A moment bootstrap for the Hubbard model on the kagome lattice at n = 1

Spin-½ electrons move on an infinite two-dimensional lattice with sites A, B and C in each cell. Each cell's bonds, with the far end's cell offset in brackets, are A–B, A–C, B–C, B–A(1,0), C–A(0,1), B–C(1,−1). Each site has four bonds.

  H = −Σ_bonds t T_ij + Σ_sites U d_i,

with T_ij = Σ_σ (c†_iσ c_jσ + h.c.), n_i = n_i↑ + n_i↓ and d_i = n_i↑ n_i↓. Here t = 1 and U = 1. There is n = 1 electron per site, and e is the ground-state energy per site. Which families of operators raise the lower bound on e most?

Bounds on e are rounded outwards (lower ones down, upper ones up). Gaps and percentages come from the rounded bounds.

For any operators O_a, the matrix ⟨O_a† O_b⟩ is positive semidefinite. The expectation values (moments) of a ground state averaged over the symmetries of H obey this. So the least energy of all symmetric moments that do, and that have the given density, is a lower bound, which a sum of squares certifies. Sites are named by position, so B10 is site B of cell (1,0). The equation of motion
  [c↑(A11), H] = −[c↑(B01) + c↑(C10) + c↑(B11) + c↑(C11)] + n↓(A11) c↑(A11)
suggests which O to try.

Positive density matrices on single bonds, kept throughout, give e ≥ −3.75781. At that optimum the amplitudes g = ⟨c†_i↑ c_j↑⟩ around a site have Σg² = 4 × 0.499² ≈ 0.996, above Pauli's limit ⟨n↑⟩(1 − ⟨n↑⟩) = 0.500 × 0.500 ≈ 0.250. Operators are taken from windows: those of radius 0 to 2, counted in bonds, around the sites A00 B00 hold 2, 7 and 17 sites. Taking as O every c_i and c†_i in the largest window gives −1.75803. That optimum has Σg² = 4 × 0.223² ≈ 0.199. The site is empty, spin up, spin down or doubly occupied with probabilities 0.0263, 0.4737, 0.4737 and 0.0263, for which Cauchy–Schwarz allows 0.4737(√0.0263 + √0.0263)² ≈ 0.050, so no state has these moments. Adding b_iσ = (2n_i,−σ − 1)c_iσ gives −1.55917. With windows of radius 0, 1 and 2 this bound is −3.75781, −1.62524 and −1.55917.

Upper bounds come from trial states. Uncorrelated sites, filled at random so as to minimize just the on-site terms, have energy 0. A Hartree–Fock state with no appreciable local spins and about equal densities on all sites gives e ≤ −1.47861. Separate strips holding 8/9 of the bonds, in matrix-product states of bond dimension 50, give e ≤ −1.30760. A gap is the distance from a lower bound to −1.47861, relative to the energy 1.47861 gained over the uncorrelated sites.

Each round now tries every remaining family and keeps the best. One-site operators fill the window of radius 2, and the others that of radius 1, which has 9 bonds. Here a pair i, j is a bond; a triple i, j, k is any three connected sites; l is two bonds from i; ñ_i = n_i − 1; S is the spin. Adjoints and all spin components are included. The 3-site ρ is the density matrix of the sites A00 B00 C00, A01 B01 C10 and A00 B00 A10. A ground state also has ⟨[H, O]⟩ = 0, which is tried for number-conserving O of low degree whose equation needs no new moments. Each entry is the rise of the rounded lower bound, in percent of the distance 0.08056 from −1.55917 to the upper bound, and 0 stands for anything under 0.05.
family | new moments at first | round 1 | round 2 | round 3 | round 4 | round 5 | round 6
{n_i, n_i², S_i, c†_i c_j} | 149 | 0 | 0 | 0.1 | 0.1 | 0.1 | 0
{c_i c_i, c_i c_j} | 53 | 0 | 0 | 0 | 0 | 0 | 0
ñ_i c_j | 105 | 2.0 | 1.2 | 1.3 | kept | kept | kept
S_i c_j | 132 | 5.0 | kept | kept | kept | kept | kept
c†_i c_j c_j | 106 | 0 | 0.4 | 0.4 | 0.9 | kept | kept
S_i S_j | 29 | 0 | 0 | 0 | 0 | 0 | 0
S_i b_j | 132 | 1.9 | 0.9 | 1.0 | 0.4 | 0.2 | 0.1
c_i c_j c_k | 150 | 0 | 0 | 0 | 0 | 0 | 0
c†_i c_l | 52 | 0 | 0 | 0 | 0 | 0 | 0
S_i c_l | 175 | 0.2 | 1.5 | kept | kept | kept | kept
3-site ρ | 114 | 0 | 0 | 0.2 | 0.1 | 0.1 | 0
⟨[H, O]⟩ = 0 | 0 | 0 | 0.1 | 0.1 | 0.1 | 1.4 | kept
Once c†_i c_j c_j is in, the gain from ⟨[H, O]⟩ = 0 grows from 0.1% to 1.4%. Once S_i c_j is in, the gain from S_i c_l grows from 0.2% to 1.5%.

In the ladder each row adds to those above it. The last columns are some uncertified means at one optimum. Sums and limits use their unrounded values.
added | moments | largest matrix | seconds for this solve alone | lower bound | gap | d_i | T_ij | S_i·S_j | Σg² | its Cauchy–Schwarz limit
bonds only | 10 | 4 | <0.1 | −3.75781 | 154% | 0.234 | 1.996 | −0.398 | 0.996 | 0.249
c_i | 23 | 17 | <0.1 | −1.75803 | 19% | 0.026 | 0.892 | −0.711 | 0.199 | 0.050
b_i | 53 | 34 | <0.1 | −1.55917 | 5.4% | 0.203 | 0.881 | −0.254 | 0.194 | 0.241
S_i c_j | 185 | 52 | 0.1 | −1.55511 | 5.2% | 0.213 | 0.884 | −0.091 | 0.195 | 0.244
S_i c_l | 406 | 68 | 0.4 | −1.55392 | 5.1% | 0.215 | 0.884 | −0.090 | 0.196 | 0.245
ñ_i c_j | 599 | 86 | 0.7 | −1.55286 | 5.0% | 0.216 | 0.885 | −0.089 | 0.196 | 0.245
c†_i c_j c_j | 836 | 104 | 1 | −1.55213 | 5.0% | 0.218 | 0.885 | −0.087 | 0.196 | 0.246
⟨[H, O]⟩ = 0 | 836 | 104 | 1 | −1.55097 | 4.9% | 0.221 | 0.886 | −0.086 | 0.196 | 0.247
S_i b_j | 1233 | 122 | 2 | −1.55086 | 4.9% | 0.222 | 0.886 | −0.086 | 0.196 | 0.247
all the others at once | 1653 | 122 | 3 | −1.55078 | 4.9% | 0.222 | 0.886 | −0.086 | 0.196 | 0.247
A spin with four neighbours has Σ_j S_i·S_j ≥ −1.5. In the row 'b_i', a site holds a spin with probability 0.594, which allows −0.891, yet the sum is −1.017. The later rows respect this to 0.01.

From the bound −1.55086 after round 6, leaving out c_i costs 0.15796; b_i costs 0.03688; S_i c_j costs 0.00384; ñ_i c_j costs 0.00178; c†_i c_j c_j costs 0.00160; ⟨[H, O]⟩ = 0 costs 0.00110; S_i c_l costs 0.00036; S_i b_j costs 0.00011.

The gap 0.07217 of the best bound splits among the terms of H by the difference of their uncertified means:
term | coefficient per site | mean in the bound | in the best trial state | part of the gap
d_i | 1 | 0.222 | 0.250 | 0.028
T_ij | −2 | 0.886 | 0.864 | 0.044

Result: −1.55078 ≤ e ≤ −1.47861, a gap of 4.9%.